The electron repulsion of the pentadienyl radical from density matrices under an energy cap

The pentadienyl radical, C₅H₇, is the planar all-trans zigzag CH₂–CH–CH–CH–CH₂, numbered 1 to 5 in that order. Its chain bonds lie in the yz plane at ±30° to +y, with the even atoms towards +z, and all its angles are 120°. Its bonds, and their symmetric copies, are C1–C2 = 1.37, C2–C3 = 1.42 and C–H = 1.09 Å. Ĥ is the Coulomb Hamiltonian of 5 π electrons (32 more are frozen) in 5 orbitals: π₁² π₂² π₃¹ of Hartree–Fock (ROHF) in cc-pVDZ, and the 2 virtual π combinations closest to the STO-3G space. Its rounded integrals define a finite-basis problem, not the continuum one. Energies are in mEh, with totals counted from E(ROHF) = −193.351 Eh. The spin-averaged Fock levels are π₁ −445 (25% each on C2 and C4), π₂ −360 (26% each on C1 and C5), π₃ −97 (57% on C3), π₄ 272 (26% each on C2 and C4) and π₅ 390 (25% each on C2 and C4). Percentages are uncertified weights of orbitals on atoms and, below, of vectors in excitations i → a of the ROHF determinant (only the largest are listed).

ψ is the lowest of 39 ²B₁ states (in C₂v), and A is the electron repulsion, Σ1/r_ij over pairs of the 5 active electrons (in Eh). Operators are projected on these states. Enclose ⟨A⟩ in ψ by semidefinite programs over the 106 elements of the spin-averaged one- and two-electron density matrices, given the electron number N, the spin S and an upper bound U on the energy. Only the mean of S² is imposed, which is weaker than working in the state of largest S_z. Bounds are rounded outwards. Widths are taken from the printed bounds; other table entries, intermediate steps and diagnostics use unrounded values.

On the ²B₁ states, verified factorizations give A₋ = 2.27 ≤ A ≤ A₊ = 3.62. Every state has ⟨O†O⟩ ≥ 0 for O ~ aa (D), a†a† (Q) and a†a (G), and ⟨O†O + OO†⟩ ≥ 0 for aaa (T1) and a†aa (T2). For O ~ a†a that keep its spin and spatial symmetry, the eigenstate ψ also obeys 4 Brillouin equations ⟨[Ĥ, O]⟩ = 0 (B) and, being the lowest, stability, ⟨[O†, [Ĥ, O]]⟩ ≥ 0 (St). So ⟨A⟩ lies between the extremes of A over all density matrices that pass these tests and have ⟨Ĥ⟩ ≤ U; no gap is needed. With U = −62.01, from full CI, verified dual solutions give these intervals, whose widths are in units of 0.103, the distance from ROHF's 2.523 to the uncertified true 2.420:
conditions | largest block | seconds | energy ≥ | ⟨A⟩ | width
D and occupations ≤ 2 | 9 | 0.23 | −824 | [1.21, 2.61] | 14
DQ | 9 | 0.21 | −131 | [1.82, 2.52] | 6.8
DQG | 13 | 0.34 | −68.7 | [2.368, 2.467] | 0.96
DQG + B | 13 | 0.38 | −68.7 | [2.381, 2.449] | 0.66
DQG + T1 + T2 | 63 | 1.7 | −62.82 | [2.402, 2.438] | 0.35
DQG + T1 + T2 + B | 63 | 1.7 | −62.82 | [2.408, 2.431] | 0.22

B removes 31% of the DQG width. It cannot raise the energy bound, since the relaxed set is closed under orbital rotations. T1 and T2 take the distance from that bound to U from 6.69 to 0.81, for which a square-root law predicts a width of 0.099×√(0.81/6.69) ≈ 0.034; it is 0.036. Keeping occupations between 0 and 2, DQG + B gives [2.367, 2.454] without D, [2.373, 2.453] without Q and [1.82, 2.47] without G.

On states of this N and S, with the squares O†O sorted by O's spin, the DQG certificates read, with rounded multipliers, A − 2.368 ⪰ 0.00307(U − Ĥ) + squares, whose mean in ψ includes 31% from singlet G, 29% from triplet G and 29% from singlet D; and 2.467 − A ⪰ 0.00429(U − Ĥ) + squares, whose mean in ψ includes 44% from singlet G, 23% from triplet G and 17% from singlet D. DQG's extreme one-electron density matrices (uncertified) differ most in:
element | at the minimum | in ψ | at the maximum
π₂–π₄ | −0.054 | 0.001 | 0.070
π₁–π₃ | 0.027 | 0.068 | 0.148
π₄ | 0.134 | 0.095 | 0.066
π₂ | 1.866 | 1.906 | 1.931
The minimum has |⟨[Ĥ, O]⟩| = 91 for the rotation of π₂ into π₄, and a violated doublet T2 condition, led by a†(π₄) a(π₅) a(π₁). The maximum has |⟨[Ĥ, O]⟩| = 100 for the rotation of π₂ into π₄, and a violated doublet T2 condition, led by a†(π₂) a(π₁) a(π₅).

Looser caps give these intervals, beside the extremes over genuine states under the same cap:
cap U | all ²B₁ states (uncertified) | DQG | DQG + B | DQG + B + St
none | – | [2.26, 3.72] | [2.28, 3.71] | [2.28, 3.11]
0 (ROHF) | [2.31, 2.61] | [2.29, 2.62] | [2.32, 2.54] | [2.32, 2.54]
−59.1 (CISD) | [2.389, 2.455] | [2.36, 2.48] | [2.376, 2.456] | [2.376, 2.456]
−62.01 (full CI) | [2.4185, 2.4220] | [2.368, 2.467] | [2.381, 2.449] | [2.381, 2.449]

Under the ROHF cap, DQG + B gives a narrower interval than perfect knowledge of which density matrices belong to states would. With no cap, B and St leave 57% of DQG's interval, and B alone 98%. The ROHF value, 2.5228, is first excluded by DQ, and DQG + T1 + T2 + B proves that correlation in this space lowers ⟨A⟩ by 0.091 to 0.115 Eh.